The first gap of the optical superlattice −10 cos 4x + 10 cos 6x

An atom on the infinite line has H = −d²/dx² + V with V = −10 cos 4x + 10 cos 6x, of period π, in recoil units. Bound the gap between bands 1 and 2.

Bounds are rounded outwards (lower ones down, upper ones up). Percentages, and bounds on the gap for this V, come from the printed numbers.

V is even, so by Floquet theory gap n lies between the levels aₙ and bₙ that grow out of cos nx and sin nx. Here they are a₁ and b₁, of antiperiod π. Adding the amplitudes gives V ≥ v = −20.

a₁ is the lowest level among cos x, cos 3x, cos 5x, …, where
V cos x = −5 cos 3x + 5 cos 7x
V cos 3x = −5 cos x + 5 cos 3x − 5 cos 7x + 5 cos 9x
V cos 5x = −5 cos 9x + 5 cos 11x
V cos 7x = 5 cos x − 5 cos 3x − 5 cos 11x + 5 cos 13x
Twice the mean of f(H − E)g, for f and g up to cos 7x, is the matrix

  [1 − E, −5, 0, 5]
  [−5, 14 − E, 0, −5]
  [0, 0, 25 − E, 0]
  [5, −5, 0, 49 − E]

At E = −0.9 its pivots in Gaussian elimination (exact in sign) are 1.90, 1.74, 25.9 and −1.46. As one is negative, min–max gives a₁ < −0.9. On the omitted waves H − E ≥ q² + v − E, where q ≥ 9 is the wave number. So the Schur complement is at least the matrix minus Σ uuᵀ/(q² + v − E), with u each wave's column of couplings. For the lower bound take E = −0.95:

omitted | u | denominator
cos 9x | (0, 5, −5, 0) | 81 − 20 + 0.95 = 61.95
cos 11x | (0, 0, 5, −5) | 121 − 20 + 0.95 = 101.95
cos 13x | (0, 0, 0, 5) | 169 − 20 + 0.95 = 149.95

The entries that change are
(2, 2): 14.95 − 25/61.95 ≈ 14.5464
(2, 3): 0 + 25/61.95 ≈ 0.4036
(3, 3): 25.95 − 25/61.95 − 25/101.95 ≈ 25.3012
(3, 4): 0 + 25/101.95 ≈ 0.2452
(4, 4): 49.95 − 25/101.95 − 25/149.95 ≈ 49.5381

The pivots become 1.95, 1.73, 25.2 and 1.18. As none is negative, a₁ ≥ −0.95.

b₁ is the lowest level among sin x, sin 3x, sin 5x, …, where
V sin x = 5 sin 3x − 10 sin 5x + 5 sin 7x
V sin 3x = 5 sin x − 5 sin 3x − 5 sin 7x + 5 sin 9x
V sin 5x = −10 sin x − 5 sin 9x + 5 sin 11x
V sin 7x = 5 sin x − 5 sin 3x − 5 sin 11x + 5 sin 13x
Up to sin 7x the matrix is

  [1 − E, 5, −10, 5]
  [5, 4 − E, 0, −5]
  [−10, 0, 25 − E, 0]
  [5, −5, 0, 49 − E]

At E = −5.86 its pivots are 6.86, 6.22, 7.74 and −0.0560. As one is negative, b₁ < −5.86. For the lower bound take E = −6.12:

omitted | u | denominator
sin 9x | (0, 5, −5, 0) | 81 − 20 + 6.12 = 67.12
sin 11x | (0, 0, 5, −5) | 121 − 20 + 6.12 = 107.12
sin 13x | (0, 0, 0, 5) | 169 − 20 + 6.12 = 155.12

The entries that change are
(2, 2): 10.12 − 25/67.12 ≈ 9.74753
(2, 3): 0 + 25/67.12 ≈ 0.37247
(3, 3): 31.12 − 25/67.12 − 25/107.12 ≈ 30.51415
(3, 4): 0 + 25/107.12 ≈ 0.23338
(4, 4): 55.12 − 25/107.12 − 25/155.12 ≈ 54.72545

The pivots become 7.12, 6.24, 7.70 and 0.513. As none is negative, b₁ ≥ −6.12.

So 4.91 ≤ a₁ − b₁ ≤ 5.22. With other numbers of waves in each sector:

waves | b₁ | a₁ | uncertainty/gap | time
1 | [−14, 2] | [−13, 2] | 605% | 2 ms
2 | [−9.3, −2.7] | [−1.09, −0.70] | 136% | 2 ms
3 | [−6.6, −5.0] | [−1.09, −0.70] | 39% | 1 ms
4 | [−6.12, −5.86] | [−0.945, −0.906] | 5.8% | 3 ms
5 | [−6.065, −6.024] | [−0.9353, −0.9339] | 0.83% | 11 ms
6 | [−6.0594, −6.0545] | [−0.93510, −0.93469] | 0.10% | 2 ms
7 | [−6.05884, −6.05837] | [−0.935051, −0.935017] | 0.0098% | 2 ms
8 | [−6.058797, −6.058756] | [−0.9350475, −0.9350459] | 0.00083% | 2 ms

The gap therefore lies in [5.1237085, 5.1237511].

A band's Wannier function is centred on x = 0 if its two edges have the same parity, and on π/2 otherwise (Kohn, Zak). Certified with up to 24 waves, and rounded outwards:

band | bottom | top | centre
1 | a₀ ≥ −6.073 | b₁ ≤ −6.058 | π/2
2 | a₁ ≥ −0.936 | a₂ ≤ −0.827 | 0
3 | b₂ ≥ 5.617 | b₃ ≤ 6.075 | 0

Changing one amplitude:

amplitude of cos 6x | a₁ − b₁
−10 | [−5.13, −5.12]
0 | 0, as the period shortens
5 | [2.70, 2.71]
10 | [5.12, 5.13]
20 | [8.60, 8.61]
30 | [10.5, 10.6]